An acceptor in a spherical valence band under uniaxial strain

The Luttinger parameters are γ₁ = 1 and γ₂ = γ₃ = 0.3. With spin-3/2 matrices J, in effective atomic units, H = 0.875p² − 0.3(p·J)² + 0.25J_z² − 1/r. Enclose E, the lowest level with F_z = L_z + J_z = 3/2 and even parity, in the 3D continuum.

Bounds are rounded outwards (lower ones down, upper ones up), and each ε up to which W ≥ 0 is proved is rounded down. Gaps and percentages come from the printed numbers.

The bands' inverse masses are 0.4 and 1.6. At p = 0 the states J_z = 3/2, 1/2, −1/2, −3/2 have energies 0.5625, 0.0625, 0.0625 and 0.5625, so the lowest edge is E₀ = 0.0625. The kinetic energy is ½p·Gp for a 12×12 matrix G, whose symmetric choice has eigenvalues −0.2 (×4), 1.3 (×6) and 2.5 (×2). The momenta commute, so 0.6iε_abc J_c can be added to G_ab for free, which makes them 0.4 (×10) and 4 (×2).

The kinetic energy is at least 0.2p², and the sector's lowest Coulomb level has n = 1, so E ≥ −1/(2·0.4·1²) + 0.0625 ≥ −1.1875. From above, the trial function e^(−λr) with nℓ, m, spin = 1s, 0, 3/2 has ⟨H⟩ = 0.5λ² − λ + 0.5625, and λ = 1 gives E ≤ 0.0625.

To prove E ≥ ε, show that H − ε has no negative eigenvalue. For a share t of the kinetic energy, write H − ε = [t(p² + λ²)/2 − 1/r] + W. The bracket is diagonal in the Sturmians, which are Coulomb functions with the common exponent λ and ⟨1/r⟩ = 1. Its entries are tλn − 1, with n = radial nodes + ℓ + 1, so only the first few are negative. W is a sum of squares ‖Xψ‖². Projecting each Xψ on a few Sturmians can only lower it, and leaves a finite matrix (Bazley–Fox).

Take t = 0.39, λ = 2.05 and ε = −0.757, so that W = ½p·(G − 0.39)p + diag(0.5000125, 0.0000125, 0.0000125, 0.5000125). Drop the last term, which is positive. Let c₁ to c₁₀ be ψ's coefficients on (nℓ, m, spin) = (1s, 0, 3/2), (2s, 0, 3/2), (3s, 0, 3/2), (3d, 2, −1/2), (3d, 1, 1/2), (3d, 0, 3/2), (4s, 0, 3/2), (4d, 2, −1/2), (4d, 1, 1/2), (4d, 0, 3/2). The bracket is nonnegative on all others, and on these it gives
  −0.2005c₁² + 0.599c₂² + 1.3985c₃² + 1.3985c₄² + 1.3985c₅² + 1.3985c₆² + 2.198c₇² + 2.198c₈² + 2.198c₉² + 2.198c₁₀².
Projected on n ≤ 3, the term in p·(G − t)p adds
  0.5627(c₁ + (√2/3)c₂ − (√3/3)c₃ + (40√3/61)c₄ − (40√3/61)c₅ + (20√6/61)c₆ − (1/3)c₇ + (20√2/61)c₈ − (20√2/61)c₉ + (20/61)c₁₀)²
  + 0.6253(c₂ − (√2/2)c₇ + (60/61)c₈ − (60/61)c₉ + (30√2/61)c₁₀)²
  + 0.02440(c₄ − (60/121)c₅ + (30√2/121)c₆ + (√6/6)c₈ − (10√6/121)c₉ + (10√3/121)c₁₀)²
  + 0.01840(c₅ − 0.2344c₆ + (√6/6)c₉ − 0.09569c₁₀)²
  + 0.01434(c₆ + (√6/6)c₁₀)²
  + 0.02033(c₈ − (60/121)c₉ + (30√2/121)c₁₀)²
  + 0.01533(c₉ − 0.2344c₁₀)²
  + 0.01195(c₁₀)².
The sum has the diagonal 0.362, 1.35, 1.59, 2.15, 2.15, 1.78, 2.57, 2.95, 2.95, 2.58. Eliminating c₁₀ down to c₁ gives the pivots 2.58, 2.84, 2.70, 2.41, 1.75, 1.96, 1.80, 1.48, 0.959, 0.023. With no negative pivots, E ≥ −0.757.

Now every square is projected on n ≤ N + 1 and ℓ ≤ max ℓ + 1. The upper bound is Rayleigh–Ritz's on n ≤ N, with its own λ, and both are checked in interval arithmetic.
N | max ℓ | functions | λ | t | lower | upper | gap/binding | seconds, given λ
1 | 0 | 1 | 1.6 | 0.39 | −0.44 | 0.07 | 1.5 | 0.08
2 | 1 | 2 | 1.4 | 0.398 | −0.364 | 0.07 | 1.3 | 0.08
3 | 2 | 6 | 1.4 | 0.39 | −0.322 | −0.261 | 0.18 | 0.08
5 | 4 | 18 | 1.4 | 0.36 | −0.301 | −0.2779 | 0.067 | 0.09
7 | 5 | 34 | 1.4 | 0.36 | −0.2904 | −0.2812 | 0.027 | 0.09
10 | 6 | 74 | 1.4 | 0.35 | −0.2859 | −0.28192 | 0.012 | 0.1
14 | 7 | 122 | 1.4 | 0.35 | −0.2838 | −0.28220 | 0.0046 | 0.2
20 | 8 | 242 | 1.4 | 0.35 | −0.28284 | −0.28227 | 0.0017 | 0.3
28 | 10 | 442 | 1.4 | 0.35 | −0.28251 | −0.28228 | 6.7e-4 | 0.7
36 | 12 | 698 | 1.4 | 0.35 | −0.28240 | −0.28228 | 3.5e-4 | 2
The binding energy obeys 0.34478 ≤ E₀ − E ≤ 0.34490, and relative gaps use its lower end. The earlier lower bounds fall short of the best upper one by 263% (heaviest mass) and 138% (the worked projection).

Keeping only the lowest angular momenta, at N = 20 and the same λ, with t searched afresh:
max ℓ | its weight in ψ at N = 36 (uncertified) | lower | upper
0 | 0.71291 | −0.306 | 0.07
2 | 0.28557 | −0.28304 | −0.2804
4 | 0.00151 | −0.28284 | −0.28226
6 | 6.9e-6 | −0.28284 | −0.28227

At N = 20 and λ = 1.4, a small t leaves more Sturmians with tλn < 1, and a large t makes W ≥ 0 fail sooner:
t | 1/(tλ) | W ≥ 0 is proved up to ε = | lower
0.03 | 23.8 | 0.0331 | none found
0.09 | 7.94 | −0.0257 | −0.2900
0.2 | 3.57 | −0.1335 | −0.2842
0.35 | 2.04 | −0.2805 | −0.28284
0.37 | 1.93 | −0.3001 | −0.3002

The best Ritz function's moments (uncertified), with the first trial's in brackets, are ⟨1/r⟩ ≈ 1.42 (1.00), ⟨r⟩ ≈ 1.19 (1.50), ⟨p²⟩ ≈ 3.21 (1.00), ⟨J_z⟩ ≈ 1.08 (1.50) and ⟨J_z²⟩ ≈ 1.71 (2.25).

Other levels, bounded the same way:
sector | level | lower | upper | level − E ≥ | ≤
F_z = 1/2, even | 1 | −0.63911 | −0.63901 | −0.35683 | −0.35661
F_z = 3/2, odd | 1 | −0.12329 | −0.12328 | 0.15899 | 0.15912
F_z = 1/2, odd | 1 | −0.13138 | −0.13137 | 0.15090 | 0.15103

Varying the coefficient of J_z²:
coefficient of J_z² | E₀ | binding at least | at most
0 | 0 | 0.75145 | 0.75153
0.125 | 0.03125 | 0.53956 | 0.53968
0.25 | 0.0625 | 0.34478 | 0.34490
0.5 | 0.125 | 0.08967 | 0.09007
1 | 0.25 | 0.07204 | 0.07205